Stretching zero-point energy of the fluorosilyl radical

Consider the 3 bonds of the fluorosilyl radical (SMILES F[SiH2]), leaving out all other motion: 1 is Si–F (1.611 Å, a = 1.9 Å⁻¹); 2 and 3 are Si–H (1.486 Å, a = 1.52 Å⁻¹). With Δrᵢ a bond's extension and aᵢ its Morse parameter, let xᵢ = aᵢΔrᵢ ∈ ℝ, pᵢ = −i∂/∂xᵢ and yᵢ = 1 − exp(−xᵢ). Wilson's kinetic matrix and B3LYP/def2-TZVPP force constants, rounded and without couplings under 0.4%, give symmetric matrices g and f. In cm⁻¹, H = p·gp + y·fy, with

p·gp = 5.38p₁² + 40(p₂² + p₃²) − 1.1(p₁p₂ + p₁p₃) − p₂p₃,
y·fy = 35100y₁² + 29800(y₂² + y₃²) + 1100(y₁y₂ + y₁y₃) − 380y₂y₃.

Bound its lowest eigenvalue E. All claims are about this model, not about experiment.

Bounds, including any figure marked "at least", are rounded outwards (lower ones down, upper ones up); within lower bounds, ε and d·η/2 are rounded up, and the bonds' energies down, while the full N is shrunk slightly. The percentages below come from the printed numbers.

Uncoupled, each bond would be a Morse oscillator with energy √(gᵢᵢfᵢᵢ) − gᵢᵢ/4, in all 433.2099 + 2·1081.7875 = 2596.7849. Since |2gᵢⱼpᵢpⱼ| ≤ ε(gᵢᵢpᵢ² + gⱼⱼpⱼ²) for ε = |gᵢⱼ|/√(gᵢᵢgⱼⱼ), and likewise for f, paying for the cross terms leaves the shares (0.924, 0.949, 0.949) of the gᵢᵢ and (0.964, 0.975, 0.975) of the fᵢᵢ. So E ≥ 408.88 + 2·1040.71 = 2490.3, and with one quantum in bond 1 the next level is at least 3300.61.

Completing a square with any vector field F(x) gives p·gp ≥ div F − F·g⁻¹F. Take F = N(y − η) for a matrix N with diagonal d, so that div F = Σdᵢ(1 − yᵢ), and put η = f⁻¹d/2. What remains is a quadratic form, and

E ≥ tr N − d·η/2 whenever f − Nᵀg⁻¹N ⪰ 0.

For N = diag(420.1, 1073.5, 1073.5) that matrix has the pivots 2200, 769, 4.69, and E ≥ 2567.1 − 20.49. The choice N = √(gf) makes the matrix vanish. Its trace is half the sum of the harmonic frequencies 867.9, 2162.3, 2204.2, which before their rounding is at least 2617.1887. It has d = (433.89, 1091.65, 1091.65) and η = (0.00561, 0.0183, 0.0183), whose unrounded values give d·η/2 ≤ 21.2259. A rounded version that passes the test exactly is N = [433.88, −8.8, −8.8; 1.6, 1091.63, −10.44; 1.6, −10.44, 1091.63], which gives 2595.914.

From above, take the product of exp(−bᵢ(1 − mᵢ)xᵢ + bᵢyᵢ), with b = (80.77, 27.29, 27.29) and means ⟨y⟩ = m = (0.00562, 0.0183, 0.0183). Its energy is 1287.674 (kinetic) + 1288.054 (variances) + 21.167 (m·fm). Ritz's method multiplies it by polynomials in y. Each distance below is to the best opposite bound, 2595.966031 or 2595.966034, relative to the anharmonic correction 21.2259.

method | bound | distance | time
N diagonal | ≥ 2546.61 | 233% | 20 ms
N full (9 entries) | ≥ 2595.9628 | 0.015% | 4 ms
degree 0 (1 function) | ≤ 2596.90 | 4.4% | 20 ms
degree 2 (10 functions) | ≤ 2595.978 | 0.056% | 20 ms
degree 4 (35 functions) | ≤ 2595.966062 | 0.00015% | 20 ms
degree 6 (84 functions) | ≤ 2595.966034 | 1.4×10⁻⁵% | 20 ms

Temple's inequality, with the variance 0.001251 at degree 6 and the next level's bound 3300.61, gives E ≥ 2595.966031. That beats the full N. So 2595.966031 ≤ E ≤ 2595.966034 for the fluorosilyl radical, and the uncoupled value is too high by at least 0.81.

Forcing some entries of N to zero, and maximizing its trace again, shows what the 2 kinds of pair with the largest |NᵢⱼNⱼᵢ| are worth; the loss is the fall in the lower bound. Couplings are relative to the geometric mean of the diagonal, and the correlation of the y's is the Ritz state's.

pairs | bonds | in g | in f | correlation | loss
(2,3) | Si–H, Si–H | −0.013 | −0.006 | −0.003 | 20
(1,2) (1,3) | Si–F, Si–H | −0.037 | 0.017 | −0.025 | 20

For other masses, recalculate the full N, and the Ritz value at degree 6 with b and m adapted to the new g. A deuteron on bond 2 makes g₂₂ = 20.69 and 2293.9936 ≤ E ≤ 2293.9974.

Gaps and ratios use the printed bounds unless stated. Intermediate decimals and uncertified values are each rounded from full precision. The final lower bound is from Temple's inequality. The rounded N that is printed proves less.